Free energy of the Blume–Capel model on the stacked triangular lattice with two types of bond

The infinite stacked triangular lattice has a site at each integer (x,y,z). Sites that differ by (1,0,0), (0,1,0) or (1,−1,0) share a bond of type 1, and those that differ by (0,0,1) share a bond of type 2. Each site has a spin σ = +1, 0 or −1. The Boltzmann weight has a factor (2/3)^(σᵢσⱼ) for each bond of type 1, (5/6)^(σᵢσⱼ) for each bond of type 2 and (1/8)^(σᵢ²) for each site. Z sums these weights on a box of N sites with free boundaries. Bound p = lim (ln Z)/N, which is −βf per site.

Bounds are rounded outwards (lower ones down, upper ones up). Gaps and percentages come from the printed numbers, unless stated otherwise.

Give the states +, 0, − independent probabilities (1/10, 4/5, 1/10) on every site. By Gibbs–Bogoliubov, p is at least any state's entropy plus its mean log weight, here 0.6390 + (1/5) ln(1/8), so p ≥ 0.2231.

Order the sites by z, then y, then x, and write the weight as a product of one factor W per site, which depends on that site and on a few earlier ones, its shield. Summing over the last site turns its W into a number R(shield), and so on backwards, so each site multiplies Z by between min R and max R. Moving a positive factor from some sites in one W to their translates in another leaves p unchanged, and can make R more even. Site 0 is the origin, and its shield is the first k of 1, 2, … = (−1,0,0), (1,−1,0), (0,−1,0), (0,0,−1), (2,−1,0), (0,1,−1), (−1,1,−1), (1,0,−1), (3,−1,0). Shield states are listed up to reversing all spins.

With nothing moved, only the sites that interact with site 0 matter.
W = (2/3)^(σ₀σ₁ + σ₀σ₂ + σ₀σ₃) · (5/6)^(σ₀σ₄) · (1/8)^(σ₀²). The 41 sums run from R(+0−0) = 2×0.125 + 1 = 1.250 to R(++++) = 0.031 + 1 + 0.506 = 1.537.
Hence, rounding outwards, 1.250 ≤ e^p ≤ 1.538, and 0.223 ≤ p ≤ 0.431.

At k = 4, move factors from 1,3 to 0,2 and 2,3 to 0,1.
W = (2/3)^(σ₀σ₁ + σ₀σ₂ + σ₀σ₃) · (5/6)^(σ₀σ₄) · (1/8)^(σ₀²) · (25/24)^(σ₀σ₁ + σ₀σ₂ − σ₁σ₃ − σ₂σ₃). The 41 sums run from R(+0+−) = 0.067 + 0.960 + 0.216 = 1.243 to R(++−+) = 0.082 + 1.085 + 0.225 = 1.392.
Hence, rounding outwards, 1.242 ≤ e^p ≤ 1.392, and 0.216 ≤ p ≤ 0.331.

Next, arbitrary moved factors are optimized for each side separately, the lower one by a local search. The upper bound is then the Markov entropy decomposition, which replaces the entropy per site by that of a site given its shield. Gaps are relative to Δ = p + 0.2877, the gain over uniformly random states, which is 0.521 at the midpoint of the best bounds.
k | shield states | p ≥ | p ≤ | gap/Δ | time
4 | 41 | 0.224 | 0.247 | 4.4% | 0.1 s
5 | 122 | 0.2291 | 0.2387 | 1.8% | 0.2 s
6 | 365 | 0.2294 | 0.2383 | 1.7% | 0.3 s
7 | 1,094 | 0.2298 | 0.2377 | 1.5% | 1 s
8 | 3,281 | 0.2322 | 0.2349 | 0.52% | 3 s
9 | 9,842 | 0.2323 | 0.2348 | 0.48% | 12 s

Adding (1,0,−1) at k = 8 divides the gap by 2.9. The Bethe approximation, 0.2346, is not excluded by the bounds. At k = 6, the upper bound is 0.431 with nothing moved, 0.2773 with one-site factors, 0.2384 with pairs and 0.2383 with triples, as with all factors. Leaving one site that doesn't interact with site 0 out of the k = 6 shield raises the unrounded upper bound by these shares of Δ: (2,−1,0) 1.5%, (0,1,−1) 0.065%.

The local distribution that attains the k = 9 upper bound has, uncertified, ⟨σᵢσⱼ⟩ = −0.019 on type 1, ⟨σᵢσⱼ⟩ = −0.014 on type 2 and ⟨σᵢ²⟩ = 0.219, against 0, 0 and 0.200 in the product state. With the weight (1/8)^(σᵢ²) changed to w^(σᵢ²), w = 5/48 gives p ≤ 0.1978 and w = 3/20 gives p ≤ 0.2780. As p is convex in ln w, with slope ⟨σᵢ²⟩, chords to p ≥ 0.2323 prove 0.189 ≤ ⟨σᵢ²⟩ ≤ 0.251, averaged over sites.